Does a stack of four dielectric layers reflect at every angle up to 90°?

An infinite stack of period 1 has thicknesses d = 0.1, 0.1, 0.6 and 0.2 and permittivities ε = 2.5, 10, 5 and 16. Let ν be the period over the vacuum wavelength, and λ = (2πν)². Light that has angle θ in vacuum obeys −(p u′)′ = λ w u, with p = 1 and w = ε − sin²θ for TE waves, or p = 1/ε and w = 1 − sin²θ/ε for TM waves. The first gap runs from ν₁ to ν₂. Is any frequency in it for both polarizations and all θ ≤ 90°?

Bounds are rounded outwards (lower ones down, upper ones up). Percentages come from the printed numbers.

As θ grows w falls, so by min–max every edge rises, and only ν₂ at 0° and ν₁ at 90° matter. At 0° the two polarizations have the same bands, so start there with TE. The edges are the two lowest antiperiodic eigenvalues λⱼ = 1/xⱼ, and by Hadamard's theorem the period's transfer matrix has (2 + tr T)/4 = Π(1 − λxⱼ). A layer with r = d/p, m = wd and φ² = λrm multiplies (u, pu′) by [[cos φ, r sin φ/φ], [−λm sin φ/φ, cos φ]]. The running product T is a power series with exact rational coefficients, shown here cut short and rounded:

through layer | r | m | T₁₁ | T₁₂ | T₂₁ | T₂₂
1 | 0.1 | 0.25 | 1 − 0.0125λ + 2.6042×10⁻⁵λ² | 0.1 − 0.00041667λ | −0.25λ + 0.0010417λ² | 1 − 0.0125λ + 2.6042×10⁻⁵λ²
2 | 0.1 | 1 | 1 − 0.0875λ + 0.0015885λ² | 0.2 − 0.0083333λ | −1.25λ + 0.042708λ² | 1 − 0.1625λ + 0.0031510λ²
3 | 0.6 | 3 | 1 − 1.7375λ + 0.46596λ² | 0.8 − 0.46583λ | −4.25λ + 2.3302λ² | 1 − 1.6625λ + 0.48940λ²
4 | 0.2 | 3.2 | 1 − 2.9075λ + 1.5957λ² | 1 − 1.0757λ | −7.45λ + 9.5915λ² | 1 − 4.5425λ + 2.8022λ²

The full, unrounded product has
(2 + tr T)/4 ≈ 1 − 1.8625 λ + 1.099485 λ² − 0.2569784 λ³ + 0.03198392 λ⁴ − 0.002466006 λ⁵ + …

The xⱼ are the Green's operator's eigenvalues, all positive, and Newton's identities give its traces sₙ = Σ xⱼⁿ:
s₁ = Σr Σm/4 = 1×7.45/4 = 1.8625
s₂ ≈ 1.8625 s₁ − 1.099485 × 2 ≈ 1.269936
s₃ ≈ 1.8625 s₂ − 1.099485 s₁ + 0.2569784 × 3 ≈ 1.088400
s₄ ≈ 1.8625 s₃ − 1.099485 s₂ + 0.2569784 s₁ − 0.03198392 × 4 ≈ 0.9815560
s₅ ≈ 1.8625 s₄ − 1.099485 s₃ + 0.2569784 s₂ − 0.03198392 s₁ + 0.002466006 × 5 ≈ 0.9105747

Since x₁ ≤ s₁, ν₁ ≥ 0.116 (Lyapunov, Krein). The ratio sₙ/sₙ₋₁ bounds x₁ from below, being a weighted mean of the xⱼ. Likewise the roots of (s₃ − xs₂)(s₅ − xs₄) = (s₄ − xs₃)² are Ritz values, and bound x₁ and x₂ from below. From these s₂ to s₅, x² − 1.42242x + 0.446169 ≈ 0, so x₁ ≥ 0.95544 and x₂ ≥ 0.466. Each leaves less of s₅ for the other: x₁⁵ + x₂⁵ ≤ s₅, with x₂ ≤ x₁, gives x₁ ≤ 0.97666 and x₂ ≤ 0.649. The exact traces confirm all four. Without rounding, in terms of ν = 1/(2π√x), and ending at other traces, against a true gap of about 0.050686 (uncertified, from the roots of 2 + tr T):

last trace | ν₁ | ν₂ | share of the gap proved
1 | ≥ 0.116 | ≥ 0.164 | none
2 | [0.149, 0.193] | ≥ 0.178 | none
3 | [0.156, 0.172] | ≥ 0.181 | 17.8%
4 | [0.1595, 0.1667] | [0.185, 0.394] | 36.1%
5 | [0.1610, 0.1629] | [0.197, 0.233] | 67.3%
6 | [0.16160, 0.16180] | [0.2086, 0.2151] | 92.3%
7 | [0.161667, 0.161685] | [0.21175, 0.21275] | 98.8%
8 | [0.1616736, 0.1616751] | [0.21226, 0.21242] | 99.8%
9 | [0.1616741, 0.1616743] | [0.212346, 0.212369] | 99.97%

For TM at 90°:

through layer | r | m | T₁₁ | T₁₂ | T₂₁ | T₂₂
1 | 0.25 | 0.06 | 1 − 0.0075λ + 9.3750×10⁻⁶λ² | 0.25 − 0.000625λ | −0.06λ + 0.00015λ² | 1 − 0.0075λ + 9.3750×10⁻⁶λ²
2 | 1 | 0.09 | 1 − 0.1125λ + 0.0017344λ² | 1.25 − 0.034375λ | −0.15λ + 0.004875λ² | 1 − 0.075λ + 0.0010781λ²
3 | 3 | 0.48 | 1 − 1.2825λ + 0.29176λ² | 4.25 − 1.8794λ | −0.63λ + 0.282075λ² | 1 − 1.395λ + 0.30198λ²
4 | 3.2 | 0.1875 | 1 − 3.5985λ + 1.7957λ² | 7.45 − 7.9384λ | −0.8175λ + 0.73029λ² | 1 − 2.4919λ + 1.1675λ²

The full, unrounded product has
(2 + tr T)/4 ≈ 1 − 1.52259375 λ + 0.74082445 λ² − 0.14354364 λ³ + 0.014867272 λ⁴ − 0.00095638878 λ⁵ + …

s₁ = Σr Σm/4 = 7.45×0.8175/4 = 1.52259375
s₂ ≈ 1.52259375 s₁ − 0.74082445 × 2 ≈ 0.83664283
s₃ ≈ 1.52259375 s₂ − 0.74082445 s₁ + 0.14354364 × 3 ≈ 0.57652339
s₄ ≈ 1.52259375 s₃ − 0.74082445 s₂ + 0.14354364 s₁ − 0.014867272 × 4 ≈ 0.41709501
s₅ ≈ 1.52259375 s₄ − 0.74082445 s₃ + 0.14354364 s₂ − 0.014867272 s₁ + 0.00095638878 × 5 ≈ 0.31020352

From these s₂ to s₅, x² − 1.149828x + 0.2938022 ≈ 0, so x₁ ≥ 0.76654 and x₂ ≥ 0.383. Then x₁ ≤ 0.78703 and x₂ ≤ 0.540. The exact traces confirm all four. Without rounding, in terms of ν = 1/(2π√x), and ending at other traces, against a true gap of about 0.05250:

last trace | ν₁ | ν₂ | share of the gap proved
1 | ≥ 0.128 | ≥ 0.182 | none
2 | [0.166, 0.215] | ≥ 0.197 | none
3 | [0.174, 0.192] | ≥ 0.200 | 15.2%
4 | [0.1775, 0.1862] | [0.205, 0.446] | 35.8%
5 | [0.1794, 0.1818] | [0.216, 0.258] | 65.1%
6 | [0.18015, 0.18043] | [0.2286, 0.2359] | 91.8%
7 | [0.180251, 0.180276] | [0.2321, 0.2332] | 98.7%
8 | [0.1802603, 0.1802625] | [0.23266, 0.23283] | 99.8%
9 | [0.1802611, 0.1802613] | [0.232746, 0.232769] | 99.97%

So ν₁ at 90° lies in [0.1802611, 0.1802613] for TM, and nine traces likewise put it in [0.17064, 0.17065] for TE, against [0.212346, 0.212369] for ν₂ at 0°. Hence 0.1802613 < ν < 0.212346 is in the gap throughout, which is 63% of the gap proved at 0°.